The saturation field of a spin-(½, 1) Heisenberg strip with two sites, one triangle and one square per cell

Each cell n ∈ ℤ has spins aₙ and bₙ of lengths ½ and 1 (ħ = 1), and

H = H₀ − h Sᶻ_total, with H₀ = Σₙ [aₙ·bₙ + aₙ·aₙ₊₁ + aₙ·bₙ₊₁ + bₙ·aₙ₊₂].

Bracket h_sat, the least h at which the polarized state is a ground state.

Upper bounds are rounded up.

The polarized state has ⟨H₀⟩ = 3 × 1/2 + 1/4 = 1.75 per cell. A magnon (one spin lowered by a step) of momentum k costs an eigenvalue of h + T, where the Hermitian matrix T has

T_aa = −4 + cos k, T_bb = −1.5, T_ab = 0.5√2 (1 + e^(ik) + e^(−2ik)).

With u = cos k, det(h + T) = h² + uh − 5.5h − 4u³ − 2u² + 0.5u + 5.5. This is h(h − 4.5) at k = 0 and h² − 6.5h + 7 at k = π. Over all k, the largest root in h occurs at k ≈ 0.839π. Below it a magnon lowers the energy, so h_sat ≥ h₁ ≈ 5.174765.

For each spin let ν = s − Sᶻ and β = S⁺/√(2s). Then, summing the quadratic form over sites, H = const + β†(h + T)β + V, with

V = Σₙ [ν(aₙ)ν(bₙ) + ν(aₙ)ν(aₙ₊₁) + ν(aₙ)ν(bₙ₊₁) + ν(bₙ)ν(aₙ₊₂) + (h − 1.5) ν(bₙ)(ν(bₙ) − 1)/2].

Every part is nonnegative at h₁, so h_sat = h₁ exactly.

For comparison, H is the sum of the translates of

K = (1/2) (a₂·b₂ + a₃·b₃) + a₂·a₃ + a₂·b₃ + b₁·a₃ − h[(1/2) (aᶻ₂ + aᶻ₃) + (1/3) (bᶻ₁ + bᶻ₂ + bᶻ₃)],

whose polarized state lies below all its states with 1, 2, 3 and 4 magnons beyond h ≈ 5.5625, 4.536, 3.386 and 2.701 respectively (no larger number needs more than the highest of these), so h_sat ≤ 5.563. Adding to K the best terms that cancel between translates gives 5.17477.

With coupling g on bₙ·aₙ₊₂, the cluster a₁…a₄ confirms each h₁ as h_sat to 0.00001:

g | h₁ | reached at
−1 | (7 + √33)/4 ≈ 3.1861 | k = π
0.25 | (43 + √633)/16 ≈ 4.2600 | k = π
0.5 | 4.5387 | k ≈ 0.934π
1.5 | 5.8575 | k ≈ 0.816π
2 | 6.5608 | k ≈ 0.806π
3 | 7.9994 | k ≈ 0.796π